Testing a local energy with a kink for a quadratic-plus-cubic potential on the line

(a) A particle on the line has H = −d²/dx² + V with V = |x|³/4 + 4x² (ħ²/2m = 1). E₀ is its lowest energy. It is claimed that ξ = exp(|x|/4 − 9x²/8) has Hξ/ξ ≥ C = 43/20 for x ≠ 0, and hence that E₀ ≥ C. Check the argument and its conclusion.
(b) As in (a), with V = 9|x|³ + 4x², ξ = exp(|x|/4 − 7x²/4) and C = 10/3.

Bounds are rounded outwards (lower ones down, upper ones up). Gaps and percentages come from the rounded numbers as printed.

(a) The ground state has no node, so work among even states. By symmetry all formulas are written for x > 0.

With W = −ξ′/ξ = 9x/4 − 1/4 and U = V + W′ − W²,
  W′ = 9/4 and W² = 81x²/16 − 9x/8 + 1/16
  U = x³/4 − 17x²/16 + 9x/8 + 35/16
  U − 43/20 = x³/4 − 17x²/16 + 9x/8 + 3/80 = (1/4)x(x − 13/6)² + (1/48)(x − 7/6)² + 79/8640 ≥ 0
so the premise is right. But W jumps from 1/4 to −1/4 at the origin, which adds −(1/2)δ(x) to U. The argument proves only H + (1/2)δ(x) ≥ 43/20.

The state ψ = e^(−a²x²/2) has ⟨xⁿ⁺²⟩/⟨xⁿ⟩ = (n + 1)/(2a²) and ⟨x⟩ = 1/(√π·a), and kinetic energy a²/2. So ⟨H⟩ = a²/2 + 1/(4√π·a³) + 2/a², which has a minimum near a = 1.44, and a = 3/2 gives E₀ ≤ 9/8 + 2/(27√π) + 8/9 < 2.0557. That is less than C, so the conclusion is false.

A valid lower bound. For real W(x), integrating ‖ψ′ + Wψ‖² by parts gives H = A†A + U, with A = d/dx + W and U = V + W′ − W² (W(0) = 0 leaves no boundary term). As A†A ≥ 0, E₀ ≥ inf U, and a number lies under U if the difference can be written with no negative term. With W = ax, U = x³/4 + (4 − a²)x² + a, and inf U is largest near a = 2.05. For W = 41x/20,
  W′ = 41/20 and W² = 1681x²/400
  U = x³/4 − 81x²/400 + 41/20
  U − 203/100 = x³/4 − 81x²/400 + 1/50 = (x − 11/20)²(x/4 + 23/384) + (121/9600)(x − 17/44)² ≥ 0
so E₀ ≥ 203/100 = 2.03.

So 2.0300 ≤ E₀ ≤ 2.0557, a gap of 1.3% of the zero-point energy. Numerically (uncertified) E₀ ≈ 2.04849. On the same scale the lower bound misses it by 0.90%, and the upper by 0.35%. C = 2.15 lies above the numerical E₀ by 5.0% of that scale.

(b) With W = −ξ′/ξ = 7x/2 − 1/4 and U = V + W′ − W²,
  W′ = 7/2 and W² = 49x²/4 − 7x/4 + 1/16
  U = 9x³ − 33x²/4 + 7x/4 + 55/16
  U − 10/3 = 9x³ − 33x²/4 + 7x/4 + 5/48 = 9x(x − 1/2)² + (3/4)(x − 1/3)² + 1/48 ≥ 0
so the premise is right. But W jumps from 1/4 to −1/4 at the origin, which adds −(1/2)δ(x) to U. The argument proves only H + (1/2)δ(x) ≥ 10/3.

The state ψ = e^(−a²x²/2) has ⟨xⁿ⁺²⟩/⟨xⁿ⟩ = (n + 1)/(2a²) and ⟨x⟩ = 1/(√π·a), and kinetic energy a²/2. So ⟨H⟩ = a²/2 + 9/(√π·a³) + 2/a², which has a minimum near a = 1.87, and a = 9/5 gives E₀ ≤ 81/50 + 125/(81√π) + 50/81 < 3.108. That is less than C, so the conclusion is false.

A valid lower bound. With W = ax, U = 9x³ + (4 − a²)x² + a, and inf U is largest near a = 3.07. For W = 3x,
  W′ = 3 and W² = 9x²
  U = 9x³ − 5x² + 3
  U − 11/4 = 9x³ − 5x² + 1/4 = 9x(x − 1/3)² + (x − 1/2)² ≥ 0
so E₀ ≥ 11/4 = 2.75.

So 2.750 ≤ E₀ ≤ 3.108, a gap of 12% of the zero-point energy. Numerically (uncertified) E₀ ≈ 3.0894. On the same scale the lower bound misses it by 11%, and the upper by 0.60%. C ≈ 3.3333 lies above the numerical E₀ by 7.9% of that scale.